Li₃He¹⁰⁺ as a rectangle: a lower bound from the local energy of a combination of Slater functions

An electron moves around these fixed nuclei, with positions (x, y, z) in bohr:
  1: charge 2 at (1.02, 0.73, 0)
  2: charge 3 at (1.02, −0.47, 0)
  3: charge 3 at (−0.66, 0.73, 0)
  4: charge 3 at (−0.66, −0.47, 0)
E is the ground-state energy. In atomic units, without the constant repulsion between the nuclei, H = −∇²/2 + V, where V is the sum over the nuclei of −(charge)/(distance from the nucleus). Write Δ for ∇².
A variational calculation with many Gaussians gives E ≈ −10.36 (computed). The task is to prove a lower bound without a basis set.

Terms that are alike share a coefficient, and are written as sums:
  Σ is over all the nuclei
  Σ_B is over nucleus 2
  Σ_D is over nucleus 4
  Σ_K is over the pair (1, 2), 1.2 apart
  Σ_L is over the pair (3, 4), 1.2 apart
  Σ_M is over the pair (1, 3), 1.7 apart
  Σ_N is over the pair (2, 4), 1.7 apart
  Σ_O is over the pair (1, 4), 2.1 apart
  Σ_P is over the pair (2, 3), 2.1 apart
Inside a sum, a is the electron's distance from the first nucleus and b from the second. So |∇a| = 1 and Δa = 2/a, and c = ∇a·∇b is the cosine of the angle between the directions to the two nuclei. Also r² = x² + y² + z².

For a positive function P, which may have cusps but no kink across a surface, the local energy of φ = P is
  W = Hφ/φ = V − ΔP/(2P).
For any state ψ, integration by parts gives ⟨ψ|H − W|ψ⟩ = ∫|∇ψ − ψ∇φ/φ|²/2 ≥ 0, so E ≥ inf W (Barta's inequality). If P is a linear combination of fixed functions, W ≥ a given bound is one linear constraint on the coefficients for each point, so the best bound comes from linear programs, and needs no integrals. Only a few constraints are active. Adding a multiple of f to P changes W at the rate ((V − W)f − Δf/2)/P. The sum of these rates, weighted by the active constraints' Lagrange multipliers, is the rate at which the best bound starts to change, so it gives the coefficient's sign. The exception is an f that outgrows P far away, as a negative coefficient would then make P negative. Limits are for ε → 0⁺. Where W diverges, the constraint is that its leading coefficient is not negative, and the rates are those of that coefficient. The rates use the printed coefficients. Multipliers and optimized values are only computed. The multipliers add up to 1, apart from those where W diverges, and negligible ones are left out. “Proved” means that P > 0 and W ≥ the bound were verified for all configurations by interval arithmetic on boxes, with 1/r as a coordinate far away, and with each pole bounded through its coefficient. Proved bounds are rounded down, and the gaps and their percentages come from the bounds and E as printed.

Far away, W tends to −k²/2 if P falls off as exp(−kr), so the bound can only approach E if k ≤ √(−2E) ≈ 4.55. Start with equal orbitals on all the nuclei, P = Σ(exp(−3.9a)). At a nucleus, W has a pole with coefficient 3.9/P minus the charge. For one nucleus of each kind:
  nucleus 1: P ≈ 1.011, coefficient 1.858
  nucleus 2: P ≈ 1.011, coefficient 0.858
  nucleus 3: P ≈ 1.011, coefficient 0.858
  nucleus 4: P ≈ 1.011, coefficient 0.858
No pole is negative, and E ≥ −14.6 is proved, which leaves a gap of 4.2 to the computed E. W is lowest at (0.12, 0.08, 0), 0.95 from nucleus 4, which is constraint (1).

Each new term comes from a scan of simple ones, with exponents and constants sized from the variational calculation. Every candidate in turn is added, with all the coefficients roughly optimized, and is set aside if that fails or makes them very large. One of the rest is picked by how close its bound comes to the computed E, with a penalty for a long formula. The other candidates shown are sampled afterwards, favouring those that gain, but leaving out any that beat it or nearly tie. Pairs of the candidates shown are tried too, though some may be skipped. A pair is kept only if it looks clearly better than those tried that include the term picked and have no tiny coefficient. The search also tries dropping a term that it added earlier. These tries are reported only when they are adopted.

Round 1. About 200 candidates are tried for a term βf, including these:
  f = Σ_D(a exp(−6a)), Δf = Σ_D((2/a − 24 + 36a) exp(−6a)).
  f = Σ_O(ab exp(−3a − 3b)), Δf = Σ_O((2a/b + 2b/a − 6a(2 + c) − 6b(2 + c) + 2c + 18ab(1 + c)) exp(−3a − 3b)).
  f = Σ_P((a + b)² exp(−1.95a − 1.95b)), Δf = Σ_P((4(a + b)/a − 3.9(a + b)²/a + 4(a + b)/b − 3.9(a + b)²/b + 4(1 + c) − 15.6(1 + c)(a + b) + 7.605(1 + c)(a + b)²) exp(−1.95a − 1.95b)). It outgrows P far away, so β ≥ 0.
  f = Σ_K(exp(−0.78a − 3.12b)), Δf = Σ_K((−1.56/a − 6.24/b + 0.6084(17 + 8c)) exp(−0.78a − 3.12b)).
With all the coefficients optimized again:
  f | rate at (1) | best β | bound
  Σ_D(a exp(−6a)) | −0.12 | −1.5 | −14.3
  Σ_O(ab exp(−3a − 3b)) | 0.26 | 150 | −12.9
  Σ_P((a + b)² exp(−1.95a − 1.95b)) | 5.9 | 3.3 | −12.8
  Σ_K(exp(−0.78a − 3.12b)) | 0.28 | 1.7 | −14.4
Keep Σ_P((a + b)² exp(−1.95a − 1.95b)), so that P = Σ(exp(−3.9a)) + β Σ_P((a + b)² exp(−1.95a − 1.95b)).
With β = 3, E ≥ −12.9 is proved, which leaves a gap of 2.5.
At the optimum, the active constraint is:
  (1) (−0.6, −0.08, 0), 0.39 from nucleus 4: multiplier 1

Round 2. About 200 candidates are tried for a term γf, including these:
  f = Σ_L(exp(−3.9b)/(0.5 + a)), Δf = Σ_L((−7.8/(b(0.5 + a)) + 15.21/(0.5 + a) − 2/(a(0.5 + a)²) + 7.8c/(0.5 + a)² + 2/(0.5 + a)³) exp(−3.9b)).
  f = Σ_B(a² exp(−3.9a)), Δf = Σ_B((6 − 23.4a + 15.21a²) exp(−3.9a)).
  f = Σ_L(a² exp(−3.9b)), Δf = Σ_L((6 − 7.8a²/b + 15.21a² − 15.6ac) exp(−3.9b)).
  f = Σ_L(exp(−1.95a − 1.95b)), Δf = Σ_L((−3.9/a − 3.9/b + 7.605(1 + c)) exp(−1.95a − 1.95b)).
With all the coefficients optimized again:
  f | rate at (1) | best γ | bound
  Σ_L(exp(−3.9b)/(0.5 + a)) | 1.7 | 1.2 | −11.94
  Σ_B(a² exp(−3.9a)) | −0.031 | no gain (meaning under about 1% of what is left to gain)
  Σ_L(a² exp(−3.9b)) | −4.5 | −0.13 | −12.23
  Σ_L(exp(−1.95a − 1.95b)) | 1.4 | 2.8 | −11.86
Keep Σ_L(exp(−1.95a − 1.95b)), so that P = Σ(exp(−3.9a)) + β Σ_P((a + b)² exp(−1.95a − 1.95b)) + γ Σ_L(exp(−1.95a − 1.95b)).
With γ = 3 and β = 2, E ≥ −11.87 is proved, which leaves a gap of 1.5.
At the optimum, the active constraints are:
  (1) (−0.24, −0.46, 0), 0.42 from nucleus 4: multiplier 0.97
  (2) (0.96, 0.08, 0), 0.55 from nucleus 2: multiplier 0.03

Round 3. About 200 candidates are tried for a term δf, including these:
  f = y² exp(−3.9√(0.5 + r²))/(0.5 + r²), Δf = (2/(0.5 + r²) − 27.3y²/((0.5 + r²)√(0.5 + r²)) − 14y²/(0.5 + r²)² + 15.21r²y²/(0.5 + r²)² + 19.5r²y²/((0.5 + r²)²√(0.5 + r²)) + 8r²y²/(0.5 + r²)³) exp(−3.9√(0.5 + r²)).
  f = Σ_M(a² exp(−3.9b)), Δf = Σ_M((6 − 7.8a²/b + 15.21a² − 15.6ac) exp(−3.9b)).
  f = Σ_P(ab exp(−1.95a − 1.95b)), Δf = Σ_P((2a/b + 2b/a − 3.9a(2 + c) − 3.9b(2 + c) + 2c + 7.605ab(1 + c)) exp(−1.95a − 1.95b)).
  f = Σ_K(b exp(−3.9a)), Δf = Σ_K((2/b − 7.8b/a + 15.21b − 7.8c) exp(−3.9a)).
  f = Σ_L(exp(−1.95a − 3.9b)), Δf = Σ_L((−3.9/a − 7.8/b + 3.8025(5 + 4c)) exp(−1.95a − 3.9b)).
  f = Σ_N(exp(−1.95a − 3.9b)), Δf = Σ_N((−3.9/a − 7.8/b + 3.8025(5 + 4c)) exp(−1.95a − 3.9b)).
With all the coefficients optimized again:
  f | rates at (1), (2) | weighted sum | best δ | bound
  y² exp(−3.9√(0.5 + r²))/(0.5 + r²) | 0.22, −0.020 | 0.21 | 2.2 | −11.70
  Σ_M(a² exp(−3.9b)) | −0.26, −0.013 | −0.25 | −0.095 | −11.83
  Σ_P(ab exp(−1.95a − 1.95b)) | 0.011, 0.064 | 0.013 | 2.8 | −11.84
  Σ_K(b exp(−3.9a)) | −0.017, −1.6 | −0.064 | no gain
  Σ_L(exp(−1.95a − 3.9b)) | −0.089, −0.0016 | −0.086 | −1.3 | −11.79
  Σ_N(exp(−1.95a − 3.9b)) | 0.31, −0.0074 | 0.30 | 2.9 | −11.48
Keep Σ_N(exp(−1.95a − 3.9b)), so that P = Σ(exp(−3.9a)) + β Σ_P((a + b)² exp(−1.95a − 1.95b)) + γ Σ_L(exp(−1.95a − 1.95b)) + δ Σ_N(exp(−1.95a − 3.9b)).
With δ = 3, γ = 2 and β = 3.4, E ≥ −11.49 is proved, which leaves a gap of 1.1.
At the optimum, the active constraints are:
  (1) (0.91, −0.16, 0), 0.33 from nucleus 2: multiplier 0.94
  (2) (−0.43, −0.23, 0), 0.33 from nucleus 4: multiplier 0.06

Round 4. So far k = 3.9. Try other values in P = Σ(exp(−ka)) + β Σ_P((a + b)² exp(−0.5ka − 0.5kb)) + γ Σ_L(exp(−0.5ka − 0.5kb)) + δ Σ_N(exp(−0.5ka − kb)), optimizing the coefficients for each:
  k = 3.2: −12.14
  k = 3.6: −11.58
  k = 3.9: −11.48
  k = 4.2: −11.64
  k = 4.5: −12.09
So k stays at 3.9.

Round 5. About 200 candidates are tried for a term ηf, including these:
  f = Σ_K((a + b)² exp(−1.95a − 1.95b)), Δf = Σ_K((4(a + b)/a − 3.9(a + b)²/a + 4(a + b)/b − 3.9(a + b)²/b + 4(1 + c) − 15.6(1 + c)(a + b) + 7.605(1 + c)(a + b)²) exp(−1.95a − 1.95b)).
  f = Σ_L(a² exp(−3.9b)).
  f = Σ_P(exp(−1.95a − 1.95b)/(a + b)), Δf = Σ_P((−3.9/(a(a + b)) − 3.9/(b(a + b)) + 7.605(1 + c)/(a + b) − 2/(a(a + b)²) − 2/(b(a + b)²) + 7.8(1 + c)/(a + b)² + 4(1 + c)/(a + b)³) exp(−1.95a − 1.95b)).
  f = Σ_N(a exp(−3.9b)), Δf = Σ_N((2/a − 7.8a/b + 15.21a − 7.8c) exp(−3.9b)).
  f = Σ_N(exp(−3.9b)/(2 + a)), Δf = Σ_N((−7.8/(b(2 + a)) + 15.21/(2 + a) − 2/(a(2 + a)²) + 7.8c/(2 + a)² + 2/(2 + a)³) exp(−3.9b)).
  f = Σ_K(ab exp(−5a − 5b)), Δf = Σ_K((2a/b + 2b/a − 10a(2 + c) − 10b(2 + c) + 2c + 50ab(1 + c)) exp(−5a − 5b)).
  f = Σ_O((a − b) exp(−3.9a)), Δf = Σ_O((2/a − 7.8(a − b)/a − 2/b + 7.8(c − 1) + 15.21(a − b)) exp(−3.9a)).
With all the coefficients optimized again:
  f | rates at (1), (2) | weighted sum | best η | bound
  Σ_K((a + b)² exp(−1.95a − 1.95b)) | −0.48, −0.14 | −0.46 | −0.13 | −11.44
  Σ_L(a² exp(−3.9b)) | −0.071, −2.8 | −0.23 | −0.069 | −11.46
  Σ_P(exp(−1.95a − 1.95b)/(a + b)) | 0.050, −0.017 | 0.046 | 5.0 | −11.39
  Σ_N(a exp(−3.9b)) | −0.022, −0.99 | −0.080 | no gain
  Σ_N(exp(−3.9b)/(2 + a)) | −0.0108, 0.125 | −0.0027 | no gain
  Σ_K(ab exp(−5a − 5b)) | 0.011, −0.000013 | 0.010 | 84 | −11.22
  Σ_O((a − b) exp(−3.9a)) | 0.51, −0.0047 | 0.48 | 0.34 | −11.32
Keep Σ_K(ab exp(−5a − 5b)), so that P = Σ(exp(−3.9a)) + β Σ_P((a + b)² exp(−1.95a − 1.95b)) + γ Σ_L(exp(−1.95a − 1.95b)) + δ Σ_N(exp(−1.95a − 3.9b)) + η Σ_K(ab exp(−5a − 5b)).
With η = 80, δ = 4, γ = 2 and β = 2.1, E ≥ −11.25 is proved, which leaves a gap of 0.89.
The search went further, but those steps are left out, as each gained little or was not proved.

In all, P = Σ(exp(−3.9a)) + 2.1 Σ_P((a + b)² exp(−1.95a − 1.95b)) + 2 Σ_L(exp(−1.95a − 1.95b)) + 4 Σ_N(exp(−1.95a − 3.9b)) + 80 Σ_K(ab exp(−5a − 5b))
gives E ≥ −11.25. The gap is 8.6% of the binding energy, −E.